From D towards DQG, one inequality at a time: ClBN⁻, (4e, 4o)

The model geometry is linear, with these bond lengths in Å: B–N 1.26; B–Cl 1.78. H is the Coulomb Hamiltonian of 4 electrons in the 4 natural orbitals of a ¹A₁ CASSCF/def2-SVP solution, with 13 inner orbitals (9 a₁, 2 b₁, 2 b₂) kept full. This finite model is defined by its integrals in double precision, and its lower bounds say nothing about the continuum.

Orbitals (C2v labels; main atomic weights):
1 (b₁), 2 (b₂): π(B–N); N 2p 60%, B 2p 39%
3 (b₁), 4 (b₂): π*(B–N); B 2p 55%, N 2p 40%

The determinant Φ with occupations |2200⟩ lies at −538.4287 hartree. E is H's lowest singlet eigenvalue, in millihartree (mEh) from there, and −E will be called the correlation energy. Starting from the D lower bound, how much does each short violated inequality of type Q or G buy?

Energy bounds are rounded outwards (lower ones down, upper ones up). The gaps and percentages that follow come from the printed numbers.

⟨H⟩ is linear in the one- and two-electron density matrices (the moments), so its minimum under conditions that every state obeys is a lower bound, here certified in interval arithmetic. The minimizing moments are called the optimum. With annihilators a, occupations n = a†a and their total N, ⟨B†B⟩ ≥ 0 for any linear combination B of monomials aa (D), a†a† (Q) or a†a (G). The moments are spin-invariant, and obey the sum rules ⟨X(N − 4)⟩ = ⟨XS_z⟩ = 0 for X = 1 or a†a.

Full CI (12 ¹A₁ functions) gives a state Ψ with the leading weights |2200⟩ 0.9421, |1111⟩ 0.0225, |0220⟩ 0.0166, |2002⟩ 0.0166, |0022⟩ 0.0016, |2020⟩ 0.0003 and occupations 1.941, 1.941, 0.059, 0.059. Ψ proves E ≤ −70.37 and is numerically exact, so a lower bound's gap to that is its own slack. D gives E ≥ −284.3, a gap of 304% of the correlation energy, and DQG gives E ≥ −72.58 (3.1%, in 0.04 s). Each step below finds a few monomials that expose a violation in the last optimum, imposes the condition on all their combinations (a small block of its matrix), and minimizes again. Progress is given as a share of the way from D to DQG. Moments are uncertified, and those of the D optimum include the occupations 1.773, 1.773, 0.227, 0.227.

Step 1. The optimum violates Q on orbitals 1, 2 [π(B–N)]. Take B₁ = a†₁↑a†₁↓ and B₂ = a†₂↑a†₂↓.
rounded mean of | Ψ | D
B₁†B₁ = (1−n₁↑)(1−n₁↓) = 1 − n₁↑ − n₁↓ + n₁↑n₁↓ | 0.018 | −0.205
B₂†B₂ = (1−n₂↑)(1−n₂↓) = 1 − n₂↑ − n₂↓ + n₂↑n₂↓ | 0.018 | −0.205
B₁†B₂ = a₁↓a₁↑a†₂↑a†₂↓ = a†₂↑a†₂↓a₁↓a₁↑ | 0.004 | −0.568
The last column's −0.205 for B₁ is already impossible, and the cross term makes it worse. For B = B₁ + B₂, ⟨B†B⟩ = −0.205 − 0.205 − 2×0.568 = −1.546, against 0.044 in Ψ. Then E ≥ −264.8, up by 19.5, and 9.2% of the way.

Step 2. The optimum violates G on orbitals 1, 2 [π(B–N)]. Take B₁ = a†₁↑a₂↑ and B₂ = a†₂↓a₁↓.
rounded mean of | Ψ | after step 1
B₁†B₁ = (1−n₁↑)n₂↑ = n₂↑ − n₁↑n₂↑ | 0.025 | 0.000
B₂†B₂ = n₁↓(1−n₂↓) = n₁↓ − n₁↓n₂↓ | 0.025 | 0.000
B₁†B₂ = a†₂↑a₁↑a†₂↓a₁↓ = a†₂↑a†₂↓a₁↓a₁↑ | 0.004 | −0.353
In the last column B₁ has a mean square of about zero, which by Cauchy–Schwarz leaves no room for such a cross term. For B = B₁ + B₂, ⟨B†B⟩ = 0.000 + 0.000 − 2×0.353 = −0.706, against 0.058 in Ψ. Then E ≥ −264.8, with no visible gain.

Step 3. The optimum violates G on orbitals 1, 2 [π(B–N)]. For B = a†₁↑a₂↓, B†B = (1−n₁↑)n₂↓ = n₂↓ − n₁↑n₂↓ has the mean 0.020 in Ψ, but −0.121 in that optimum. Then E ≥ −261.8, up by 3.0, and 11% of the way.

Step 4. The optimum violates G on orbitals 1, 2 [π(B–N)] and 3, 4 [π*(B–N)]. Take B₁ = a†₄↓a₂↓, B₂ = a†₃↑a₁↑ and B₃ = a†₂↑a₄↑.
rounded mean of | Ψ | after step 3
B₁†B₁ = n₂↓(1−n₄↓) = n₂↓ − n₂↓n₄↓ | 0.969 | 0.881
B₂†B₂ = n₁↑(1−n₃↑) = n₁↑ − n₁↑n₃↑ | 0.969 | 0.881
B₃†B₃ = (1−n₂↑)n₄↑ = n₄↑ − n₂↑n₄↑ | 0.029 | 0.119
B₁†B₂ = a†₂↓a₄↓a†₃↑a₁↑ = −a†₂↓a†₃↑a₄↓a₁↑ | −0.015 | 0.000
B₁†B₃ = a†₂↓a₄↓a†₂↑a₄↑ = a†₂↑a†₂↓a₄↓a₄↑ | −0.130 | −0.329
B₂†B₃ = a†₁↑a₃↑a†₂↑a₄↑ = a†₁↑a†₂↑a₄↑a₃↑ | 0.058 | 0.324
For B = B₁ − B₂ + 2B₃, the last column gives ⟨B†B⟩ = 0.881 + 0.881 + 4×0.119 − 2×0.000 − 4×0.329 − 4×0.324 = −0.374, against 1.332 in Ψ. Then E ≥ −227.8, up by 34.0, and 27% of the way.

Step 5. The optimum violates G on orbitals 1, 2 [π(B–N)] and 3, 4 [π*(B–N)]. Take B₁ = a†₃↑a₂↓ and B₂ = a†₁↑a₄↓.
rounded mean of | Ψ | after step 4
B₁†B₁ = n₂↓(1−n₃↑) = n₂↓ − n₂↓n₃↑ | 0.950 | 0.834
B₂†B₂ = (1−n₁↑)n₄↓ = n₄↓ − n₁↑n₄↓ | 0.009 | 0.057
B₁†B₂ = a†₂↓a₃↑a†₁↑a₄↓ = −a†₁↑a†₂↓a₄↓a₃↑ | −0.086 | −0.333
In the last column the cross term's size exceeds the Cauchy–Schwarz limit √(0.834×0.057) = 0.218. For B = B₁ + 2B₂, ⟨B†B⟩ = 0.834 + 4×0.057 − 4×0.333 = −0.270, against 0.642 in Ψ. Then E ≥ −216.7, up by 11.1, and 32% of the way.

Step 6. The optimum violates G on orbitals 3, 4 [π*(B–N)]. Take B₁ = a†₃↑a₄↓ and B₂ = a†₄↑a₃↓.
rounded mean of | Ψ | after step 5
B₁†B₁ = (1−n₃↑)n₄↓ = n₄↓ − n₃↑n₄↓ | 0.020 | 0.029
B₂†B₂ = n₃↓(1−n₄↑) = n₃↓ − n₃↓n₄↑ | 0.020 | 0.011
B₁†B₂ = a†₄↓a₃↑a†₄↑a₃↓ = −a†₄↑a†₄↓a₃↓a₃↑ | −0.004 | −0.076
In the last column the cross term's size exceeds the Cauchy–Schwarz limit √(0.029×0.011) = 0.018. For B = B₁ + B₂, ⟨B†B⟩ = 0.029 + 0.011 − 2×0.076 = −0.112, against 0.032 in Ψ. Then E ≥ −214.7, up by 2.0, and 33% of the way.

Step 7. The optimum violates G on orbitals 1, 2 [π(B–N)] and 3, 4 [π*(B–N)]. Take B₁ = a†₃↓a₁↓, B₂ = a†₂↑a₄↑ and B₃ = a†₁↑a₃↑.
rounded mean of | Ψ | after step 6
B₁†B₁ = n₁↓(1−n₃↓) = n₁↓ − n₁↓n₃↓ | 0.969 | 0.893
B₂†B₂ = (1−n₂↑)n₄↑ = n₄↑ − n₂↑n₄↑ | 0.029 | 0.121
B₃†B₃ = (1−n₁↑)n₃↑ = n₃↑ − n₁↑n₃↑ | 0.029 | 0.107
B₁†B₂ = a†₁↓a₃↓a†₂↑a₄↑ = a†₁↓a†₂↑a₄↑a₃↓ | 0.086 | 0.279
B₁†B₃ = a†₁↓a₃↓a†₁↑a₃↑ = a†₁↑a†₁↓a₃↓a₃↑ | −0.130 | −0.296
B₂†B₃ = a†₄↑a₂↑a†₁↑a₃↑ = −a†₁↑a†₄↑a₃↑a₂↑ | −0.022 | 0.054
For B = B₁ − 2B₂ + 2B₃, the last column gives ⟨B†B⟩ = 0.893 + 4×0.121 + 4×0.107 − 4×0.279 − 4×0.296 − 8×0.054 = −0.927, against 0.513 in Ψ. Then E ≥ −185.4, up by 29.3, and 47% of the way.

Step 8. The optimum violates G on orbitals 1, 2 [π(B–N)] and 3, 4 [π*(B–N)]. Take B₁ = a†₄↑a₁↓ and B₂ = a†₂↑a₃↓.
rounded mean of | Ψ | after step 7
B₁†B₁ = n₁↓(1−n₄↑) = n₁↓ − n₁↓n₄↑ | 0.950 | 0.864
B₂†B₂ = (1−n₂↑)n₃↓ = n₃↓ − n₂↑n₃↓ | 0.009 | 0.019
B₁†B₂ = a†₁↓a₄↑a†₂↑a₃↓ = −a†₁↓a†₂↑a₄↑a₃↓ | −0.086 | −0.239
In the last column the cross term's size exceeds the Cauchy–Schwarz limit √(0.864×0.019) = 0.128. For B = B₁ + 3B₂, ⟨B†B⟩ = 0.864 + 9×0.019 − 6×0.239 = −0.399, against 0.515 in Ψ. Then E ≥ −176.2, up by 9.2, and 51% of the way.

Step 9. The optimum violates G on orbitals 1, 2 [π(B–N)] and 3, 4 [π*(B–N)]. Take B₁ = a†₄↑a₂↑, B₂ = a†₄↓a₂↓ and B₃ = a†₁↑a₃↑.
rounded mean of | Ψ | after step 8
B₁†B₁ = n₂↑(1−n₄↑) = n₂↑ − n₂↑n₄↑ | 0.969 | 0.886
B₂†B₂ = n₂↓(1−n₄↓) = n₂↓ − n₂↓n₄↓ | 0.969 | 0.886
B₃†B₃ = (1−n₁↑)n₃↑ = n₃↑ − n₁↑n₃↑ | 0.029 | 0.072
B₁†B₂ = a†₂↑a₄↑a†₄↓a₂↓ = −a†₂↑a†₄↓a₄↑a₂↓ | 0.010 | 0.002
B₁†B₃ = a†₂↑a₄↑a†₁↑a₃↑ = a†₁↑a†₂↑a₄↑a₃↑ | 0.058 | 0.249
B₂†B₃ = a†₂↓a₄↓a†₁↑a₃↑ = a†₁↑a†₂↓a₄↓a₃↑ | 0.086 | 0.226
For B = B₁ + B₂ − 3B₃, the last column gives ⟨B†B⟩ = 0.886 + 0.886 + 9×0.072 + 2×0.002 − 6×0.249 − 6×0.226 = −0.426, against 1.355 in Ψ. Then E ≥ −169.0, up by 7.2, and 54% of the way.

Step 10. The optimum violates G on orbitals 1, 2 [π(B–N)] and 3, 4 [π*(B–N)]. Take B₁ = a†₃↓a₄↓ and B₂ = a†₁↑a₂↑.
rounded mean of | Ψ | after step 9
B₁†B₁ = (1−n₃↓)n₄↓ = n₄↓ − n₃↓n₄↓ | 0.025 | 0.015
B₂†B₂ = (1−n₁↑)n₂↑ = n₂↑ − n₁↑n₂↑ | 0.025 | 0.000
B₁†B₂ = a†₄↓a₃↓a†₁↑a₂↑ = a†₁↑a†₄↓a₃↓a₂↑ | 0.007 | 0.050
In the last column B₂ has a mean square of about zero, which by Cauchy–Schwarz leaves no room for such a cross term. For B = B₁ − B₂, ⟨B†B⟩ = 0.015 + 0.000 − 2×0.050 = −0.085, against 0.036 in Ψ. Then E ≥ −165.9, up by 3.1, and 56% of the way.

Some later steps, taken in the same way:
step | type | the block's lowest eigenvalue | E ≥ | of the way | gap over −E
15 | G | −0.020 | −154.8 | 61% | 120%
20 | G | −0.013 | −149.8 | 64% | 113%
30 | Q | −0.0017 | −148.4 | 64% | 111%
40 | G | −0.000002 | −148.3 | 64% | 111%

At step 10, withdrawing the block of step 1, 2, 3, 4, 5, 6, 7, 8, 9 or 10 would cost under 0.1, 0.6, 0.6, 34.0, 5.7, 0.8, 46.5, 9.0, 9.5 or 3.1 mEh. After step 40, the whole matrices still have an eigenvalue of −0.031 in Q and −0.22 in G.